Casimir bounds for Mn₆Fe₃ as a rectified triangular prism

Sites 1, 2, 4, 6, 8, 9 are Mn²⁺ (s = 5/2); sites 3, 5, 7 are Fe³⁺ (s = 5/2). H = Σ J Sᵢ·Sⱼ over 18 bonds (model values, cm⁻¹):
J = 20 on 1–3, 1–5, 2–3, 2–7, 3–4, 3–8, 4–5, 5–6, 5–9, 6–7, 7–8, 7–9
J = 2 on 1–2, 1–6, 2–6, 4–8, 4–9, 8–9
Bound E₀, the lowest of its 1.0×10⁷ energies, by splitting H into solvable pieces.

Bounds are rounded outwards (lower ones down, upper ones up). Gaps, the slack and its shares come from the printed numbers.

If H is a sum of pieces, E₀ is at least the sum of their lowest eigenvalues. S(A) sums the spins on the sites A, so S(A)² = Σ s(s+1) + 2Σ Sᵢ·Sⱼ. Two such spins of sizes a and b, coupled to c (written a ⊗ b → c), have S(A)·S(B) = [c(c+1) − a(a+1) − b(b+1)]/2. Images are under the 12 symmetries generated by (2 6)(3 5)(8 9), (1 2)(4 8)(5 7) and (1 4)(2 8)(6 9).

Minimizing each bond, E₀ ≥ −6×2×(5/2)×(5/2 + 1) − 12×20×(5/2)×(5/2 + 1) = −2205. That would need S₁·S(2,3,5,6) = −4×8.75 = −35, below its minimum −27.5.

A star is a site with some of its neighbours. A linear program shares the couplings among stars:
  S₁·S(2,3,5,6) ≥ −(5/2)×(10 + 1) = −27.5 [6 images]
  19 S₃·S(1,2,4,8) ≥ −19×(5/2)×(10 + 1) = −522.5; likewise S₅·S(1,4,6,9) and S₇·S(2,6,8,9)
Pairs in several pieces get their full J: 2×1 = 2 on 1–2; 19 + 1 = 20 on 1–3 (and pairs equivalent by symmetry). So E₀ ≥ −6×27.5 − 3×522.5 = −1732.5. No weights do better: ⟨Sᵢ·Sⱼ⟩ = −6.875 on 1–2, 1–3, 1–5, 1–6, 2–3, 2–6, 2–7, 3–4, 3–8, 4–5, 4–8, 4–9, 5–6, 5–9, 6–7, 7–8, 7–9, 8–9 obeys all such inequalities at this energy. But it makes S(1,2,3)² = 26.25 + 2×(−3×6.875) = −15, below its minimum 0.75.

Adding triangles:
  18 S₃·S(1,2,4,8) ≥ −18×(5/2)×(10 + 1) = −495; likewise S₅·S(1,4,6,9) and S₇·S(2,6,8,9)
  S(1,2,3)² ≥ (1/2)×(3/2) = 0.75; likewise S(1,5,6)², S(2,6,7)², S(3,4,8)², S(4,5,9)² and S(7,8,9)²
Pairs in several pieces get their full J: 18 + 2 = 20 on 1–3 (and pairs equivalent by symmetry). Subtract the squares' s(s+1) terms, 18×8.75 = 157.5. So E₀ ≥ −3×495 + 6×0.75 − 157.5 = −1638. Bicliques such as S(1,2)·S(3,6) gain nothing.

S(A)², S(B)² and S(A)·S(B) commute, so mixed pieces are solvable too, bonded or not:
  20 S₃·S(1,2,4,8) + S(1,2,4,8)² is least at 5/2 ⊗ 10 → 15/2: 20×(−27.5) + 110 = −440 [3 images]
  −4 S₁·S₄ ≥ −4×(5/2)×(5/2) = −25; likewise S₂·S₈ and S₆·S₉
  −2 S₁·S₈ ≥ −2×(5/2)×(5/2) = −12.5; likewise S₁·S₉, S₂·S₄, S₂·S₉, S₄·S₆ and S₆·S₈
Pairs in several pieces get their full J: 2×2 − 4 = 0 on 1–4; 2 − 2 = 0 on 1–8 (and pairs equivalent by symmetry). Subtract the squares' s(s+1) terms, 12×8.75 = 105. So E₀ ≥ −3×440 − 3×25 − 6×12.5 − 105 = −1575.

Any state's mean energy bounds E₀ from above. A collinear state with 3, 5, 7 down frustrates 1–2, 1–6, 2–6, 4–8, 4–9, 8–9 and gives −12×125 + 6×12.5 = −1425. In a coupled state Sᵢ acts as gᵢS(A) (projection theorem), with g = 1 at first. Joining A to B adds the energy K times the product S(A)·S(B), where K = Σ J gᵢgⱼ over the bonds between them:
  Align S(1,2,4,8) to 10: g = 1/4, inner bonds 2×2×6.25 = 25.
  Align S(5,7) to 5: g = 1/2.
  Align S(6,9) to 5: g = 1/2.
  S(1,2,4,8) with S₃, 10 ⊗ 5/2 → 15/2: product (63.75 − 110 − 8.75)/2 = −27.5, K = 4×20×(1/4) = 20, energy −550; g scales by (110 − 27.5)/63.75 = 22/17 and −5/17.
  S(1,2,3,4,8) with S(6,9), 15/2 ⊗ 5 → 25/2: product (168.75 − 63.75 − 30)/2 = 37.5, K = 4×2×(11/34)×(1/2) = 22/17, energy 825/17; g scales by (63.75 + 37.5)/168.75 = 3/5 and 2/5.
  S(1,2,3,4,6,8,9) with S(5,7), 25/2 ⊗ 5 → 15/2: product (63.75 − 168.75 − 30)/2 = −67.5, K = 4×20×(33/170)×(1/2) + 4×20×(1/5)×(1/2) = 268/17, energy −18090/17.
So E₀ ≤ 25 − 550 + 825/17 − 18090/17 = −26190/17, with S = 15/2.

method | certified E₀ | relative gap to −1563.33
18 bonds | ≥ −2205.0 | 41%
+ 99 stars | ≥ −1732.5 | 11%
+ 8 triangles | ≥ −1638.0 | 4.8%
+ 9 bicliques | ≥ −1638.0 | 4.8%
12 pieces as above | ≥ −1575.0 | 0.75%
SDP, ⟨O†O⟩ ≥ 0 for O linear in the spins (6 moments, <0.1 s) | ≥ −1995.1 | 28%
SDP, O quadratic (80 moments, <0.1 s) | ≥ −1564.07 | 0.047%
collinear | ≤ −1425.0 | 8.8%
coupled | ≤ −1540.5 | 1.5%
matrix-product state (80 multiplets kept, S = 15/2, 2 s) | ≤ −1563.33 | 0

Uncertified ⟨Sᵢ·Sⱼ⟩, averaged over images, in the matrix-product state (coupled state in brackets): 6.07 (6.13) on 1–2, −6.82 (−6.73) on 1–3. The last split's slack, −1563.33 + 1575 = 11.67, divides among its pieces by how far their means in that state (from unrounded correlations) exceed their minima:
piece | mean | minimum | share with images
20 S₃·S(1,2,4,8) + S(1,2,4,8)² | −436.83 | −440 | 81%
−2 S₁·S₈ | −12.14 | −12.5 | 19%
−4 S₁·S₄ | −24.999998 | −25 | <0.5%